Freezing one spin at a time: a lower bound for a C₁₂H₁₀ non-Kekulé diradical with one square and one heptagon in the Hubbard model

The molecule is C₁₂H₁₀, with the SMILES [CH2]C1=CC(=C2C=CC=CC=C2)[CH]1. Its 12 carbons, numbered in that order, have one π orbital each, and the 13 bonds are 1–2–…–11, 2–12, 4–12 and 5–11. The Hamiltonian is H = −t Σ hᵢⱼ + U Σ nᵢ↑nᵢ↓, where hᵢⱼ = Σσ (c†ᵢσ cⱼσ + h.c.) hops along a bond. Here t = 1 and U = 6, so energies are in units of t.

We bound E₀, the lowest energy of this finite lattice model with 12 π electrons, from below using only 12×12 matrices.

Bounds are rounded outwards (lower ones down, upper ones up), unless marked “about”. Gaps and percentages come from the printed numbers.

The Hückel levels are −2.353, −1.940, −1.364, −1.247, −0.613, 0, 0.294, 0.445, 0.856, 1.780, 1.802 and 2.340, so 12 free electrons close a shell below a gap of 0.294. Minimizing the one-body part and the interaction separately gives about −15.03. From above, the best determinant found, with Sᶻ = 1, gives −3.864 and a Lanczos vector of spin 1 over 853,776 determinants gives E₀ ≤ −5.042, a correlation energy of 1.178.

Every multiplet has a state with six electrons of each spin. Write H = H↑ + H↓, where H↑ has the up spins' one-body terms and half of the interaction. The down electrons don't move in H↑ (a Falicov–Kimball model), so its minimum is found by freezing them on six atoms, raising those by 3, and filling the lowest six levels. H↓ has the same minimum. There are 924 patterns, in 370 symmetry classes, and all were bounded in interval arithmetic in 0.03 s. These are the lowest eight and the highest two. A bond is cut if just one of its ends holds a frozen electron.

frozen on | equivalent patterns | bonds cut | moving electrons there | energy ≥
{2, 4, 6, 8, 9, 11} | 1 | 12 | 0.69 | −3.1141
{2, 4, 6, 7, 9, 11} | 2 | 12 | 0.68 | −3.1087
{1, 3, 5, 7, 10, 12} | 1 | 12 | 0.67 | −3.1034
{1, 3, 5, 7, 9, 12} | 2 | 12 | 0.67 | −3.0979
{2, 4, 5, 7, 8, 10} | 2 | 11 | 0.69 | −2.9670
{2, 4, 5, 6, 8, 10} | 2 | 11 | 0.69 | −2.9646
{1, 3, 6, 8, 11, 12} | 2 | 11 | 0.67 | −2.9538
{1, 3, 6, 8, 10, 12} | 2 | 11 | 0.67 | −2.9511
{1, 2, 3, 6, 7, 8} | 4 | 4 | 0.61 | −1.4769
{1, 2, 3, 7, 8, 9} | 4 | 4 | 0.64 | −1.4501

With {2, 4, 6, 8, 9, 11} frozen, the filled levels are −1.285, −0.882, −0.507, −0.358, −0.081 and 0, and the next is 2.324. No pattern cuts more than its 12 bonds. Before rounding, the filled levels add up to the table's first energy, so E₀ ≥ 2×(−3.1141) = −6.2282. That closes 88% of the distance from −15.03 to the upper bound and leaves 101% of the correlation energy.

Nothing yet makes the frozen and the moving electrons share one density, as the two spins do at Sᶻ = 0 in any multiplet. Adding Σ wᵢ(nᵢ↑ − nᵢ↓) to H↑ and subtracting it from H↓ leaves H unchanged, and keeps the halves mirror images. A moving electron now pays wᵢ and a frozen one −wᵢ. The table gives mean densities per spin and atom for the pattern above, each rounded on its own, and tuned values of w, with w₁ = 0.

equivalent atoms | frozen | moving | trial state | w
1 | 0 | 0.94 | 0.50 | 0
2 | 1 | 0.15 | 0.50 | −0.02
3, 12 | 0 | 0.91 | 0.50 | −0.01
4 | 1 | 0.14 | 0.50 | −0.03
5 | 0 | 0.85 | 0.50 | −0.05
6, 11 | 1 | 0.11 | 0.50 | −0.01
7, 10 | 0 | 0.86 | 0.50 | −0.03
8, 9 | 1 | 0.09 | 0.50 | −0.03

lowest patterns now | bonds cut | filled levels' sum ≥ | Σw over the pattern | energy ≥
{2, 4, 6, 8, 9, 11} | 12 | −3.2407 | −0.13 | −3.1107
{1, 3, 5, 7, 10, 12} | 12 | −3.2368 | −0.13 | −3.1068
{2, 4, 6, 7, 9, 11} | 12 | −3.2357 | −0.13 | −3.1057
{1, 3, 5, 7, 9, 12} | 12 | −3.2308 | −0.13 | −3.1008
{1, 3, 6, 8, 11, 12} | 11 | −3.1314 | −0.07 | −3.0614
{1, 3, 6, 8, 10, 12} | 11 | −3.1133 | −0.09 | −3.0233

So E₀ ≥ 2×(−3.1107) = −6.2214, and the gap shrinks by 1%, to 100% of the correlation energy. For other U and electron numbers N the same steps give:

U | N | a lowest pattern at w = 0 | bonds cut | E₀ ≥ | with tuned w | E₀ ≤ (determinant)
−4 | 12 | {1, 3, 5, 7, 10, 12} | 12 | −31.926 | −31.886 | −29.528
0.5 | 12 | {1, 5, 6, 7, 9, 11} | 6 | −13.758 | −13.542 | −13.464
2 | 12 | {2, 4, 6, 8, 9, 11} | 12 | −10.612 | −10.479 | −9.227
4 | 12 | {2, 4, 6, 8, 9, 11} | 12 | −7.926 | −7.904 | −5.563
8 | 12 | {2, 4, 6, 8, 9, 11} | 12 | −5.085 | −5.083 | −2.942
16 | 12 | {2, 4, 6, 8, 9, 11} | 12 | −2.849 | −2.849 | −1.491
6 | 10 | {1, 3, 6, 8, 12} | 9 | −9.461 | −8.806 | −5.958
6 | 14 | {2, 4, 5, 6, 7, 8, 10} | 9 | 2.645 | 3.259 | 6.054